Which solvable potential comes closest to the attractive Hellmann potential?

In the continuum in three dimensions, H = −½∇² + V(r) in atomic units, with V(r) = −(1 + 4e^(−5r))/r. With n radial nodes, bound the levels (n = 1, ℓ = 0), (n = 0, ℓ = 2), (n = 1, ℓ = 1) and (n = 2, ℓ = 0) by pointwise comparison with solvable potentials. Errors, in brackets, are relative to the binding energy.

Bounds are rounded outwards (lower ones down, upper ones up). Errors and the gap come from the printed numbers.

Let U be V plus the centrifugal term. If U − W ≥ c everywhere, min–max puts each level above c plus W's level, and U − W ≤ c puts it below. Each c is proved in interval arithmetic, for rounded parameters. Only some of the forms tried are listed. On each side the last is the best, leaving aside any that barely improves on a simpler one. Errors are measured from the middle of the node count's interval.

For n = 1, ℓ = 0, U = −(1 + 4e^(−5r))/r, and a validated node count gives −0.2103 < E < −0.2102.
- The Eckart form, W = ½[s(s − 1)α²/sinh²(αr) − bα coth(αr)], has the level ½[−b²/(2n + 2s)² − α²(n + s)²] if b > 2α(n + s)². With α = 0.74, s = 0.8 and b = 5.65: W = −0.043808/sinh²(0.74r) − 2.0905 coth(0.74r) and U − W ≥ 1.8007, tightest at r ≈ 0.084 and 2.6. Adding ½[−(5.65/3.6)² − 1.332²] ≈ −2.1187 gives E ≥ −0.318 (51%).
- The Coulomb form, W = ½[s(s − 1)/r² − b/r], has the level ½[−b²/(2n + 2s)²]. With s = 1 and b = 2: W = −1/r and U − W ≤ 0, tightest at r = ∞. Adding ½[−(2/4)²] ≈ −0.1250 gives E ≤ −0.125 (41%).
- From above, the search found no gain from moving s away from 1 in the Coulomb form.
The gap is 92%. This is how far the two best curves lie from U:
r | 1.2 | 2.1 | 3.4 | 5.2 | 7.6
probability inside r | 2% | 15% | 51% | 85% | 98%
Eckart, below | 0.343 | 0.018 | 0.024 | 0.099 | 0.158
Coulomb, above | 0.008 | 0.00005 | 5×10⁻⁸ | 4×10⁻¹² | under 10⁻¹²

For n = 0, ℓ = 2, U = −(1 + 4e^(−5r))/r + 3/r², and a validated node count gives −0.05555676 < E < −0.05555675.
- Kratzer, with s = 2.87 and b = 1.86: W = 2.68345/r² − 0.93/r and U − W ≥ −0.00387, tightest at r ≈ 9.0. Adding ½[−(1.86/5.74)²] ≈ −0.052502 gives E ≥ −0.05638 (1.5%).
- The oscillator form, W = ½[s(s − 1)/r² + b²r²], has the level ½[b(4n + 2s + 1)]. With s = 3 and b = 0.0229: W = 3/r² + 0.000262205r² and U − W ≤ −0.12096, tightest at r ≈ 12. Adding ½[0.0229·7] ≈ 0.08015 gives E ≤ −0.0408 (27%).
- Coulomb, with s = 3 and b = 2: W = 3/r² − 1/r and U − W ≤ 0, tightest at r = ∞. Adding ½[−(2/6)²] ≈ −0.05555556 gives E ≤ −0.0555555 (0.0023%).

For n = 1, ℓ = 1, U = −(1 + 4e^(−5r))/r + 1/r², and a validated node count gives −0.055867 < E < −0.055866.
- Kratzer, with s = 1.77 and b = 1.85: W = 0.68145/r² − 0.925/r and U − W ≥ −0.00442, tightest at r ≈ 8.5. Adding ½[−(1.85/5.54)²] ≈ −0.05576 gives E ≥ −0.0602 (7.8%).
- Oscillator, with s = 2 and b = 0.0111: W = 1/r² + 0.000061605r² and U − W ≤ −0.07464, tightest at r ≈ 20. Adding ½[0.0111·9] ≈ 0.04995 gives E ≤ −0.0246 (56%).
- Coulomb, with s = 2 and b = 2: W = 1/r² − 1/r and U − W ≤ 0, tightest at r = ∞. Adding ½[−(2/6)²] ≈ −0.055556 gives E ≤ −0.05555 (0.57%).

For n = 2, ℓ = 0, U = −(1 + 4e^(−5r))/r, and a validated node count gives −0.07708 < E < −0.07707.
- Eckart, with α = 0.28, s = 0.71 and b = 4.92: W = −0.00807128/sinh²(0.28r) − 0.6888 coth(0.28r) and U − W ≥ 0.57272, tightest at r ≈ 6.2. Adding ½[−(4.92/5.42)² − 0.7588²] ≈ −0.69989 gives E ≥ −0.1272 (65%).
- Coulomb, with s = 1 and b = 2: W = −1/r and U − W ≤ 0, tightest at r = ∞. Adding ½[−(2/6)²] ≈ −0.05556 gives E ≤ −0.0555 (28%).

By these comparisons, the step from (n = 2, ℓ = 0) up to (n = 1, ℓ = 1) is between −0.005 and 0.072, which leaves their order open.